The spin of six strongly repelling electrons on a seven-site cluster with 14 bonds

The seven sites have one orbital each, and the 14 bonds are 1–2–3–4–5–6, 1–6, 1–7, 2–6, 2–7, 3–5, 3–7, 4–6, 4–7 and 5–7. The Hamiltonian is H = −t Σ hᵢⱼ + U Σ nᵢ↑nᵢ↓, where hᵢⱼ = Σσ (c†ᵢσ cⱼσ + h.c.) hops along a bond. Here t = −1, so energies are in units of |t|.

This finite Hubbard model holds six electrons, and E(S) is its lowest energy with total spin S. Which spin does the ground state have at large U, and from which U on can that be proved?

Each U that suffices for the proof is rounded up, as are bounds marked ≤, and any U up to which a trial state wins is rounded down. Ratios and percentages come from the printed numbers.

The one-electron levels are −2.49515, −1.57673, −1, −0.54396, 0.39806, 1.15609 and 4.06168. The fully polarized state fills the lowest six, for an energy of −4.0617 at any U. There is one hole, and the product of the matrix elements −t is positive around every loop, so Nagaoka's theorem puts that state among the lowest at U = ∞. Let T be the hopping, P project on states with no doubly occupied site, and Q = 1 − P. At U = ∞ only PTP is left.

S | multiplets in P | in Q | lowest of T | lowest of PTP
0 | 35 | 455 | −10.1438 | −3.3514
1 | 63 | 525 | −9.6877 | −3.5979
2 | 35 | 105 | −7.7129 | −3.8663
3 | 7 | 0 | −4.0617 | −4.0617

The septet wins at U = ∞, and since that state feels no repulsion, its energy E* ≈ −4.0617 is an upper bound at every U. For another spin, let γ be the height of PTP above E*, and κ the depth of T below E*, so that Q(H − E*)Q ≥ U − κ. With B = QTP, the Schur complement shows that this spin lies above E* once U > κ + ‖B(PTP − E*)⁻¹B†‖, and more crudely once U > κ + ‖B‖²/γ. For S = 2 the crude value is about 3.6512 + 17.19/0.1954. Keeping all of QHQ gives the exact U at which the spin passes E*. Each value is rounded up and verified (0.5 s in all), and covers every larger U.

S | κ | γ | ‖B‖² | U that suffices: crude | with the resolvent | with all of QHQ
0 | 6.0821 | 0.7103 | 27.32 | 44.6 | 25.1 | 18.1
1 | 5.6260 | 0.4638 | 24.66 | 58.8 | 30.1 | 23.8
2 | 3.6512 | 0.1954 | 17.19 | 91.7 | 31.9 | 27.5

So the ground state is a septet for every U ≥ 27.5. The crude test asks for 3.3 times that, and the resolvent for 1.16 times. Trial states show where full polarization fails. Moving the top electron to the lowest orbital with its spin reversed gains 3.6512, and costs U times the double occupancy Σ⟨nᵢ↑⟩⟨nᵢ↓⟩ = 0.568×0.049 + 0.656×0.164 + 0.765×0.076 + 2×0.697×0.124 + 0.820×0.284 + 0.798×0.179 ≈ 0.742. A Gutzwiller factor g on the doubly occupied amplitudes trades one for the other.

g | ⟨T⟩ − E* ≤ | double occupancy ≤ | beats E* for U <
1 | −3.6512 | 0.74212 | 4.91
0.7 | −3.4685 | 0.58508 | 5.92
0.5 | −2.9399 | 0.41842 | 7.02
0.3 | −1.7472 | 0.20572 | 8.49
0.2 | −0.8435 | 0.10323 | 8.17
0.1 | 0.2004 | 0.02798 | never

The best state with one reversed spin beats E* up to U = 27.4. The threshold for full polarization therefore lies between 27.4 and 27.5. The table's best Gutzwiller state gets to 31% of the latter. Uncertified values of E(S) − E*, for the spins that depend on U, are:

U | S = 0 | S = 1 | S = 2
1 | −4.792 | −4.572 | −2.947
2 | −3.720 | −3.668 | −2.334
5 | −1.904 | −1.854 | −1.121
10 | −0.662 | −0.695 | −0.404
20 | 0.080 | −0.091 | −0.076
50 | 0.478 | 0.249 | 0.089
100 | 0.596 | 0.357 | 0.143

Other electron numbers N < 7 go the same way.

N | E* | other S | κ | γ | ‖B‖² | U with the resolvent | with all of QHQ
2 | −4.2082 (S = 0) | 1 | −0.1363 | 0.1363 | 0.00 | 0 | 0
3 | −5.1777 (S = 1/2) | 3/2 | −0.1058 | 0.1058 | 0.00 | 0 | 0
4 | −5.6158 (S = 2) | 0 | 2.5280 | 0.1014 | 24.30 | 76.2 | 70.5
4 | the same | 1 | 1.9512 | 0.0531 | 19.66 | 115 | 111
5 | −5.6750 (S = 1/2) | 3/2 | 2.4360 | 0.1200 | 19.22 | 57.3 | 52.9
5 | the same | 5/2 | −0.4572 | 0.4572 | 0.00 | 0 | 0